The best order of 6 unequal ions in a quartic well

6 classical particles move on the x axis: 3 of kind A (charge q = 3, trap energy 0.75x⁴), 1 of kind B (charge q = 4, trap energy x⁴), 1 of kind C (charge q = 6, trap energy 1.5x⁴) and 1 of kind D (charge q = 9, trap energy 2.25x⁴). A pair at distance r adds qq′/r. Find the order in the ground state, and enclose its energy E₀.

Bounds, including the cost of other orders, are rounded outwards (lower ones down, upper ones up), and the closest rival's energy down and its slack up. Percentages come from the printed bounds.

In a fixed order each pair energy is convex in x′ − x, so it lies above its tangent at trial positions, a constant force qq′/r². The particles then decouple. With G the net force on one from the others, minimizing qx⁴/4 − Gx gives E ≥ E_trial − Σ [qx⁴/4 − Gx + ¾(G⁴/q)^(1/3)] for that whole order. Take ACBADA at −2.255, −1.429, −0.516, 0.25, 1.27, 2.246. For each later particle, a row gives the distance, the pair energy and the force on that particle.
A₁ | 0.826, 21.79177, 26.3823 | 1.739, 6.90052, 3.9681 | 2.505, 3.59281, 1.4343 | 3.525, 7.65957, 2.1729 | 4.501, 1.99956, 0.4442
C₂ | 0.913, 26.28697, 28.7919 | 1.679, 10.72067, 6.3852 | 2.699, 20.00741, 7.4129 | 3.675, 4.89796, 1.3328
B₃ | 0.766, 15.6658, 20.4514 | 1.786, 20.15677, 11.286 | 2.762, 4.34468, 1.573
A₄ | 1.02, 26.47059, 25.9516 | 1.996, 4.50902, 2.259
D₅ | 0.976, 27.66393, 28.3442
particle | G | qx³ | slack
A₁ | −34.4018 | −34.4002 | 2.8×10⁻⁸
C₂ | −17.5405 | −17.5085 | 1.4×10⁻⁵
B₃ | −0.5504 | −0.5496 | 1.1×10⁻⁷
A₄ | 0.0603 | 0.0469 | 0.00015
D₅ | 18.4792 | 18.4354 | 2.2×10⁻⁵
A₆ | 33.9532 | 33.9899 | 1.5×10⁻⁵
The rows' pair energies sum to 41.94423 + 61.91301 + 40.16725 + 30.97961 + 27.66393, and the trap adds 50.66044. The minimum for ACBADA is therefore in [253.3282, 253.3285].

trial for ACBADA | lower | upper | gap/E₀
equal spacing 0.9 from −2.35, matched to the equilibrium | 221 | 256 | 14%
equilibrium rounded to 0.1 | 246.5 | 253.9 | 2.9%
equilibrium rounded to 0.01 | 253.19 | 253.34 | 0.059%
equilibrium rounded to 0.001 | 253.32826 | 253.32847 | 8.3×10⁻⁵%

The closest rival, ACABDA, taken at −2.254, −1.429, −0.594, 0.166, 1.271, 2.247, has the unbalanced forces −0.024, −0.035, 0.058, −0.014, 0.003, −0.029, so it can't go below its energy less its slack, 253.501 − 0.001 = 253.5. Certifying all 60 orders (up to reflection) at their equilibria, in interval arithmetic, took 0.05 s. The table has the lowest 14 and the highest two.
rank | order | spacings | E, at least
1 | ACBADA | 0.83, 0.91, 0.77, 1.02, 0.98 | 253.32844
2 | ACABDA | 0.83, 0.84, 0.76, 1.10, 0.98 | 253.501
3 | ADAACB | 0.97, 1.01, 0.69, 0.84, 0.89 | 253.506
4 | ACBAAD | 0.82, 0.89, 0.73, 0.66, 0.96 | 253.758
5 | ACABAD | 0.82, 0.82, 0.73, 0.74, 0.97 | 253.783
6 | ACAABD | 0.82, 0.81, 0.66, 0.74, 1.05 | 253.833
7 | ADAABC | 0.97, 1.00, 0.68, 0.72, 0.88 | 253.878
8 | ACAADB | 0.82, 0.83, 0.69, 1.02, 1.04 | 253.985
9 | BCAAAD | 0.88, 0.82, 0.66, 0.66, 0.96 | 254.004
10 | ADABAC | 0.97, 1.01, 0.75, 0.71, 0.80 | 254.036
11 | ABCADA | 0.71, 0.89, 0.90, 1.03, 0.98 | 254.089
12 | ADBAAC | 0.97, 1.09, 0.74, 0.64, 0.80 | 254.301
13 | ABCAAD | 0.70, 0.88, 0.86, 0.67, 0.97 | 254.39
14 | ADACAB | 0.98, 1.03, 0.89, 0.82, 0.70 | 254.39
59 | AAADBC | 0.63, 0.63, 1.00, 1.11, 0.90 | 257.53
60 | AAADCB | 0.63, 0.63, 1.01, 1.26, 0.90 | 257.54
The first equilibrium's energy is at most 253.32845. So 253.32844 ≤ E₀ ≤ 253.32845, and the ground state is ACBADA. Any inequivalent order costs at least 0.17 more, about 0.067% of E₀.